Order of two Bloch levels at k = (1/2, 0, 0) in a triclinic lattice with space group P1̄

A particle in the infinite continuum has H = −∇² + V, with

V = −0.5 C₁ + 0.4 C₂ − 0.4 C₃
C₁ = cos x
C₂ = cos y
C₃ = cos(x − y + z)

The coordinates are the phases bᵢ·r of the cell's reciprocal basis, so ∇² = ∂x² + 0.5∂x∂y + 0.25∂x∂z + 1.25∂y² + 0.75∂y∂z + 1.5∂z², with energies in units of ħ²b₁²/2m. Reciprocal vectors G = (h, j, l) have integer entries, and |G|² = h² + 0.5hj + 0.25hl + 1.25j² + 0.75jl + 1.5l².

At Bloch vector k = (1/2, 0, 0), sector A is odd under (x, y, z) → (−x, −y, −z). Sector B is even under (−x, −y, −z). Bound their lowest levels, E_A and E_B, and Δ = E_B − E_A.

Bounds are rounded outwards (lower ones down, upper ones up). Percentages, and bounds on Δ for this V, come from the printed numbers.

Term by term, V ≥ v = −(0.5×1 + 0.4×1 + 0.4×1) = −1.3.

Sector A has symmetrized waves of kinetic energy 0.25, 1.25, 1.625, …, of which ten are needed.

function | kinetic energy t | mean square
f₁ = sin(x/2) | 0.25 | 1/2
f₂ = sin(x/2 − y) | 1.25 | 1/2
f₃ = sin(x/2 + y) | 1.75 | 1/2
f₄ = sin(x/2 + z) | 1.875 | 1/2
f₅ = sin(x/2 − y + z) | 2.125 | 1/2
f₆ = sin(3x/2) | 2.25 | 1/2
f₇ = sin(3x/2 − y) | 2.75 | 1/2
f₈ = sin(3x/2 − y + z) | 3.875 | 1/2
f₉ = sin(x/2 − 2y) | 4.75 | 1/2
f₁₀ = sin(3x/2 − 2y + z) | 6.125 | 1/2

C₁f₁ = −(1/2) f₁ + (1/2) f₆
C₂f₁ = (1/2) f₂ + (1/2) f₃
C₃f₁ = −(1/2) f₅ + (1/2) f₈
Vf₁ = 0.25 f₁ + 0.2 f₂ + 0.2 f₃ + 0.2 f₅ − 0.25 f₆ − 0.2 f₈
C₁f₂ = −(1/2) f₃ + (1/2) f₇
C₂f₂ = (1/2) f₁ + (1/2) f₉
C₃f₂ = −(1/2) f₄ + (1/2) f₁₀
Vf₂ = 0.2 f₁ + 0.25 f₃ + 0.2 f₄ − 0.25 f₇ + 0.2 f₉ − 0.2 f₁₀

So f₁ has energy θ = 0.25 + 0.25 = 0.5, and squared couplings (after normalization) w₂ = 0.2² = 0.04, w₃ = 0.2² = 0.04, w₅ = 0.2² = 0.04, w₆ = 0.25² = 0.0625 and w₈ = 0.2² = 0.04. Orthogonal to f₁ and f₂, H ≥ t + v ≥ 1.625 − 1.3 = 0.325. So E = 0.186 is a lower bound if the Schur complement of H − E on f₁ and f₂ is nonnegative. Each other function lowers that by at most the product of its couplings over t + v − E, which leaves 1/2 × [[a, b], [b, c]], with
a = 0.314 − 0.04/0.264 − 0.04/0.639 − 0.0625/0.764 − 0.04/2.389 ≥ 0.0013
c = 1.064 − 0.0625/0.264 − 0.04/0.389 − 0.0625/1.264 − 0.04/3.264 − 0.04/4.639 ≥ 0.6541
|b| = |0.2 − 0.05/0.264| ≤ 0.0107
As a > 0 and ac ≥ b², E_A ≥ 0.186. From above, f₁ + u f₂ has energy (0.5 + 0.4 u + 1.25 u²)/(1 + u²), and u = −0.25 gives E_A ≤ 0.450.

Sector B starts at t = 0.25, 1.25, 1.625, …, of which ten are needed.

function | t | mean square
g₁ = cos(x/2) | 0.25 | 1/2
g₂ = cos(x/2 − y) | 1.25 | 1/2
g₃ = cos(x/2 + y) | 1.75 | 1/2
g₄ = cos(x/2 + z) | 1.875 | 1/2
g₅ = cos(x/2 − y + z) | 2.125 | 1/2
g₆ = cos(3x/2) | 2.25 | 1/2
g₇ = cos(3x/2 − y) | 2.75 | 1/2
g₈ = cos(3x/2 − y + z) | 3.875 | 1/2
g₉ = cos(x/2 − 2y) | 4.75 | 1/2
g₁₀ = cos(3x/2 − 2y + z) | 6.125 | 1/2

C₁g₁ = (1/2) g₁ + (1/2) g₆
C₂g₁ = (1/2) g₂ + (1/2) g₃
C₃g₁ = (1/2) g₅ + (1/2) g₈
Vg₁ = −0.25 g₁ + 0.2 g₂ + 0.2 g₃ − 0.2 g₅ − 0.25 g₆ − 0.2 g₈
C₁g₂ = (1/2) g₃ + (1/2) g₇
C₂g₂ = (1/2) g₁ + (1/2) g₉
C₃g₂ = (1/2) g₄ + (1/2) g₁₀
Vg₂ = 0.2 g₁ − 0.25 g₃ − 0.2 g₄ − 0.25 g₇ + 0.2 g₉ − 0.2 g₁₀

Here θ = 0.25 − 0.25 = 0, and w₂ = 0.2² = 0.04, w₃ = 0.2² = 0.04, w₅ = 0.2² = 0.04, w₆ = 0.25² = 0.0625 and w₈ = 0.2² = 0.04. Keeping g₁ and g₂, with E = −0.225 below 1.625 − 1.3:
a = 0.225 − 0.04/0.675 − 0.04/1.05 − 0.0625/1.175 − 0.04/2.8 ≥ 0.0601
c = 1.475 − 0.0625/0.675 − 0.04/0.8 − 0.0625/1.675 − 0.04/3.675 − 0.04/5.05 ≥ 1.2762
|b| = |0.2 + 0.05/0.675| ≤ 0.2741
As a > 0 and ac ≥ b², E_B ≥ −0.225. From above, g₁ + u g₂ has energy (0.4 u + 1.25 u²)/(1 + u²), and u = −0.16 gives E_B ≤ −0.031.

So far −0.675 ≤ Δ ≤ −0.217, which already puts B lower. Now let P project on a sector's n functions of least kinetic energy, listed above or not. Ritz's upper bound ignores the rest. Schur's lower bound keeps the couplings to them, but lowers V to −1.3 among them. Aronszajn's lowers W = V + 1.3 ≥ 0 to WP(PWP)⁻¹PW, and also bounds the second level, which Temple's inequality needs.

sector | n | Ritz (upper) | Schur | Aronszajn | Temple | (upper − best lower)/splitting | time
A | 1 | 0.50 | −0.14 | −0.11 | no bound | 125% | 5 ms
A | 3 | 0.46 | 0.18 | 0.22 | −19.11 | 49% | 5 ms
A | 7 | 0.380 | 0.352 | 0.355 | 0.299 | 5.1% | 5 ms
A | 17 | 0.3665 | 0.3639 | 0.3640 | 0.3512 | 0.51% | 6 ms
A | 38 | 0.36472 | 0.36461 | 0.36461 | 0.36350 | 0.023% | 8 ms
A | 84 | 0.36462848 | 0.36462807 | 0.36462808 | 0.36461953 | 8.2×10⁻⁵% | 19 ms
B | 1 | 0.00 | −0.31 | −0.27 | −2.95 | 55% | 5 ms
B | 3 | −0.03 | −0.23 | −0.20 | −0.40 | 35% | 5 ms
B | 7 | −0.106 | −0.132 | −0.129 | −0.164 | 4.7% | 5 ms
B | 17 | −0.1214 | −0.1235 | −0.1234 | −0.1288 | 0.41% | 6 ms
B | 38 | −0.122971 | −0.123050 | −0.123048 | −0.123536 | 0.016% | 9 ms
B | 84 | −0.12303986 | −0.12304019 | −0.12304019 | −0.12304419 | 6.8×10⁻⁵% | 18 ms

Hence −0.48766867 ≤ Δ ≤ −0.48766794, and B is lower. Among all the levels at this k (uncertified), E_A is band 2 and E_B is band 1.

First-order perturbation theory gives Δ = −0.5. Second order gives 0.5 − 0.04/1 − 0.04/1.5 − 0.04/1.875 − 0.0625/2 − 0.04/3.625 ≈ 0.3697 for A, which is provably too high, by about 1.0% of |Δ|. For B it gives 0 − 0.04/1 − 0.04/1.5 − 0.04/1.875 − 0.0625/2 − 0.04/3.625 ≈ −0.1303, which is provably too low, by about 1.5% of |Δ|.

With λV in place of V, second order predicts Δ ≈ −0.5 λ.

λ | predicted | certified Δ
−1 | 0.500 | [0.487, 0.488]
0.25 | −0.125 | [−0.125, −0.124]
0.5 | −0.250 | [−0.249, −0.248]
1 | −0.500 | [−0.488, −0.487]
2 | −1.00 | [−0.872, −0.871]
4 | −2.00 | [−1.13, −1.12]